Handy–Bessis bounds for a linear rotor in the potential −12 cos²θ + 6 cos⁴θ + 30 cos⁶θ, with M = 0

A linear rigid rotor at an angle θ to a field has H = J² + V, with V = −12 cos²θ + 6 cos⁴θ + 30 cos⁶θ, in units of its rotational constant. Its angular momentum about the field is M = 0, and J is not truncated. Bound the lowest level of this sector, E₀.

Bounds, including derived ones, are rounded outwards (lower ones down, upper ones up). Widths and widening factors come from the printed numbers.

Let z = cos θ, with a prime for d/dz. The lowest state has no node, so μₜ = ∫zᵗψ dz are the moments of a positive measure. For a test function h, (H − E)h = R with
  R = (z² − 1)h″ + 2zh′ + (30z⁶ + 6z⁴ − 12z² − E)h.
At E = E₀, ∫Rψ dz = 0. Taking h = zᵗ for even t gives
  30μₜ₊₆ + 6μₜ₊₄ − 12μₜ₊₂ + [t(t + 1) − E]μₜ − t(t − 1)μₜ₋₂ = 0
With μ₀ = 1, in terms of E, μ₂ and μ₄,
  μ₆ = (E + 12μ₂ − 6μ₄)/30
  μ₈ = (10 − E − 42μ₂ + 5Eμ₂ + 66μ₄)/150
  μ₁₀ = (−10 + 11E + 462μ₂ − 5Eμ₂ − 626μ₄ + 25Eμ₄)/750
  μ₁₂ = (660 − 1176E + 25E² − 17892μ₂ + 630Eμ₂ + 36516μ₄ − 300Eμ₄)/22500
  μ₁₄ = (−19260 + 10886E − 50E² + 205212μ₂ − 10980Eμ₂ + 125E²μ₂ − 234876μ₄ + 3450Eμ₄)/112500

Their Hankel matrix must be positive, also when weighted by 1 − z². For instance,
  μ₂μ₆ − μ₄² = (Eμ₂ + 12μ₂² − 6μ₂μ₄ − 30μ₄²)/30 ≥ 0
  μ₄μ₈ − μ₆² = (−E² − 24Eμ₂ + 60μ₄ + 6Eμ₄ − 144μ₂² − 108μ₂μ₄ + 30Eμ₂μ₄ + 360μ₄²)/900 ≥ 0
Where that fails, some h has R > 0, which the integral above forbids at E₀. At E = −0.8,
  h = −z⁴ + 0.2z² + 1.2
  h′ = −4z³ + 0.4z
  h″ = −12z² + 0.4
  R = −30z¹⁰ + 49.2z⁶ − 16z⁴ − 1.04z² + 0.56
R is positive for −1 < z < 1, with minimum 0.037 at z ≈ ±0.512. As h > 0 too, the local energy E + R/h exceeds E, and E₀ > −0.8 (Barta).
At E = −0.07,
  h = z⁸ − 0.8z⁶ − 1.4z⁴ + 0.04z² + 1.424
  h′ = 8z⁷ − 4.8z⁵ − 5.6z³ + 0.08z
  h″ = 56z⁶ − 24z⁴ − 16.8z² + 0.08
  R = 30z¹⁴ − 18z¹² − 58.8z¹⁰ + 74.47z⁸ − 29.896z⁶ + 3.966z⁴ − 0.0452z² + 0.01968
R is positive for −1 < z < 1, with minimum 0.0018 at z ≈ ±0.614. Also h > 0, so E₀ > −0.07.
At E = 3,
  h = z² − 1
  h′ = 2z
  h″ = 2
  R = 30z⁸ − 24z⁶ − 18z⁴ + 15z² + 1
R is positive for −1 < z < 1, with minimum 1.0 at z = 0. Here h < 0, so the local energy E + R/h is below E, and E₀ < 3.
At E = 0,
  h = −z⁸ + 0.8z⁶ + 1.5z⁴ − 0.01z² − 1.51
  h′ = −8z⁷ + 4.8z⁵ + 6z³ − 0.02z
  h″ = −56z⁶ + 24z⁴ + 18z² − 0.02
  R = −30z¹⁴ + 18z¹² + 61.8z¹⁰ − 72.9z⁸ + 26.24z⁶ − 2.94z⁴ + 0.06z² + 0.02
R is positive for −1 < z < 1, with minimum 0.010 at z ≈ ±0.740. Here h < 0, so the local energy E + R/h is below E, and E₀ < 0.
The table has the best bounds found as more moments are used, each with an exactly checked h. Diagonalization guides the search for E. The interval's width is relative to the first excitation energy in this sector, E₁ − E₀ ≈ 4.05.

moments up to | largest parity block | E₀ | width | seconds
z⁶ | 2 | [−2.3, 24.1] | 6.5 | 0.03
z⁸ | 3 | [−2.3, 1.8] | 1.0 | 0.03
z¹⁰ | 3 | [−0.6, 0.6] | 0.30 | 0.03
z¹² | 4 | [−0.36, 0.22] | 0.14 | 0.03
z¹⁴ | 4 | [−0.059, −0.015] | 0.011 | 0.04
z¹⁶ | 5 | [−0.056, −0.025] | 0.0077 | 0.03
z²⁰ | 6 | [−0.04244, −0.04167] | 1.9×10⁻⁴ | 0.04
z²⁴ | 7 | [−0.0420242, −0.0420158] | 2.1×10⁻⁶ | 0.06
z²⁸ | 8 | [−0.04202040, −0.04202037] | 7.4×10⁻⁹ | 0.07

With moments up to z¹⁴: leaving out the matrix weighted by 1 − z² widens the interval to [−0.059, 0.24], by a factor of 6.8.

Perturbation theory about the free rotor multiplies its lowest state by 1 + h₁ + h₂ + …, with
  h₁ = (−26z² − 48z⁴ − 25z⁶)/35
  h₂ = (209252376z² + 114776328z⁴ + 116805800z⁶ + 113344350z⁸ + 63768600z¹⁰ + 15159375z¹²)/110360250
Its partial sums, of the terms as rounded, compare with the best bounds on E₀ as follows.

order | energy term | sum | (sum − nearer bound)/(E₁ − E₀)
0 and 1 | 52/35 ≈ 1.486 | 1.486 | 0.38
2 | ≈ −3.792 | −2.306 | −0.56
3 | ≈ 4.929 | 2.623 | 0.66
4 | ≈ −4.534 | −1.911 | −0.46
5 | ≈ 0.928 | −0.983 | −0.23
6 | ≈ 6.519 | 5.536 | 1.4

Let E* be the lowest level for M = 1. With test functions (1 − z²)^(1/2) h,
  R = (z² − 1)h″ + 4zh′ + (30z⁶ + 6z⁴ − 12z² + 2 − E)h
  30μₜ₊₆ + 6μₜ₊₄ − 12μₜ₊₂ + [(t + 1)(t + 2) − E]μₜ − t(t − 1)μₜ₋₂ = 0
  μ₆ = (−2 + E + 12μ₂ − 6μ₄)/30
  μ₈ = (12 − E − 72μ₂ + 5Eμ₂ + 66μ₄)/150
  μ₁₀ = (−32 + 11E + 492μ₂ − 5Eμ₂ − 876μ₄ + 25Eμ₄)/750
At E = 1,
  h = −z⁴ + 0.5z² + 1.1
  h′ = −4z³ + z
  h″ = −12z² + 1
  R = −30z¹⁰ + 9z⁸ + 48z⁶ − 28.4z⁴ + 4.3z² + 0.1
R is positive for −1 < z < 1, with minimum 0.10 at z = 0. Also h > 0, so E* > 1.
At E = 1.6,
  h = z⁴ − 0.3z² − 0.9
  h′ = 4z³ − 0.6z
  h″ = 12z² − 0.6
  R = 30z¹⁰ − 3z⁸ − 40.8z⁶ + 26.6z⁴ − 4.32z² + 0.24
R is positive for −1 < z < 1, with minimum 0.032 at z ≈ ±0.328. Here h < 0, so the local energy E + R/h is below E, and E* < 1.6.
Moments up to z²⁸ put E* in [1.34956495, 1.34956501], and E* − E₀ in [1.39158532, 1.39158541].